Glauber dynamics of the Ising antiferromagnet in a field on the Lieb lattice

Every site of the Lieb lattice (each corner site has 4 neighbours; each edge site has 2 neighbours) has a spin + or −. A configuration's weight has a factor 2/5 per bond with equal spins and 5 per +. At rate 1 each site is redrawn given the rest. Bound the generator's least nonzero decay rate Δ, for all large periodic systems whose sides are multiples of 6 cells.

All bounds and ranges are rounded outwards (lower limits down, upper ones up). The percentage width comes from the printed bounds.

Dobrushin's bound. A one-site difference between two coupled copies heals at rate 1. It spreads to a neighbour no faster than its influence, the total variation by which it changes that neighbour's law. So Δ ≥ 1 − Σ influence. Throughout, outside neighbours are treated as independent, even if shared or adjacent, which only adds cases. A site's law, as one neighbour (the partner) changes, with one row for each value of its odds:
other neighbours | odds +:− without the partner | P(+) if the partner is +, − | influence (decimals rounded up)
corner site:
+++ | 8:25 | 16/141, 4/9 | 140/423
++− | 2:1 | 4/9, 5/6 | 7/18
+−− | 25:2 | 5/6, 125/129 | 35/258
−−− | 625:8 | 125/129, 3125/3141 | 0.0260
edge site:
+ | 2:1 | 4/9, 5/6 | 7/18
− | 25:2 | 5/6, 125/129 | 35/258
Here weighting corner and edge sites 7:5 multiplies each term by the neighbour's weight over the site's, and 1 − max((20/7)·7/18, (14/5)·7/18) is −1/9, so it fails.

Pairs. Minus the generator is a sum H of projectors hₓ = 1 − (conditional average over site x), which commute unless adjacent, so H² ≥ H + Σ{h,h′} over bonds. Also {h,h′} ≥ −c(th + h′/t) for any t > 0, with c the two sites' maximal correlation given the rest. The largest distinct values:
their odds without each other | joint weights | c²
2:1, 2:1 | [[4,5], [5,1]] | 21²/(9·6·9·6) = 49/324
So the largest c equals the largest influence, and this gains nothing on Dobrushin.

The coefficient of h may depend on the other sites, which h leaves alone. An exact check shows {h,h′} + ah + a′h′ ≥ 0 with these a, listed by the site's odds without its partner, for partner +, −:
corner site: 8:25 → 0.229, 0.154; 2:1 → 0.255, 0.35; 25:2 → 0.109, 0.3; 625:8 → 0.017, 0.229
edge site: 2:1 → 0.458, 0.767; 25:2 → 0.149, 0.458
Over its bonds, a site's a add up, for example, to 4·0.229 = 0.916 amid ++++ (corner); 0.154 + 3·0.255 = 0.919 amid +++− (corner); 2·0.35 + 2·0.109 = 0.918 amid ++−− (corner); 3·0.3 + 0.017 = 0.917 amid +−−− (corner); 2·0.458 = 0.916 amid ++ (edge); 0.767 + 0.149 = 0.916 amid +− (edge); 2·0.458 = 0.916 amid −− (edge). The largest possible sum is 0.919, so Δ ≥ 0.081.

Clusters. A semidefinite program shares the products in H² among the bonds and the connected sets of k sites, so that each set's Σb{h,h′} + Σah is ≥ 0 for every boundary. Then Δ ≥ 1 − Σa, summed over the sets that contain a site.
k | shapes | boundary cases | Δ ≥ (each a constant) | Δ ≥ (each a depends on the neighbours) | unknowns in the latter | seconds
2 | 1 | 8 | fails (≈ −0.10) | 0.0845 | 12 | 0.02
3 | 2 | 27 | 0.0701 | 0.155 | 40 | 0.05
4 | 2 | 40 | 0.118 | 0.172 | 60 | 0.2
5 | 4 | 88 | 0.144 | 0.184 | 110 | 3
Without the positive products of non-neighbours, k = 5 gives 0.118.

Upper bound. Δ ≤ ⟨H²⟩/⟨H⟩ for any test function. Take Σεₓuₓ, with u = 1, −1 on +, − and ε alternating in sign, of size 4:3 on corner and edge sites. With dₓ = hₓuₓ, the ratio is 1 + 2Σ_bonds Re(ε*ε′)⟨dd′⟩/Σ_sites |ε|²⟨d²⟩. Each average lies between its extremes over all boundary conditions of a surrounding patch:
patch | ⟨d²⟩ corner | ⟨d²⟩ edge | ⟨dd′⟩ | Δ ≤
6 sites (0.01 s) | 0.513 to 0.613 | 0.269 to 0.811 | 0.09 to 0.235 | 0.646
10 sites (0.02 s) | 0.532 to 0.604 | 0.306 to 0.607 | 0.102 to 0.165 | 0.525
14 sites (0.03 s) | 0.547 to 0.602 | 0.331 to 0.602 | 0.109 to 0.163 | 0.489
20 sites (0.5 s) | 0.554 to 0.592 | 0.347 to 0.565 | 0.114 to 0.16 | 0.443
Per cell, the last is 1 + (−96·0.114)/(16·0.592 + 18·0.565). So 0.184 ≤ Δ ≤ 0.443, a width of 58% of the upper bound.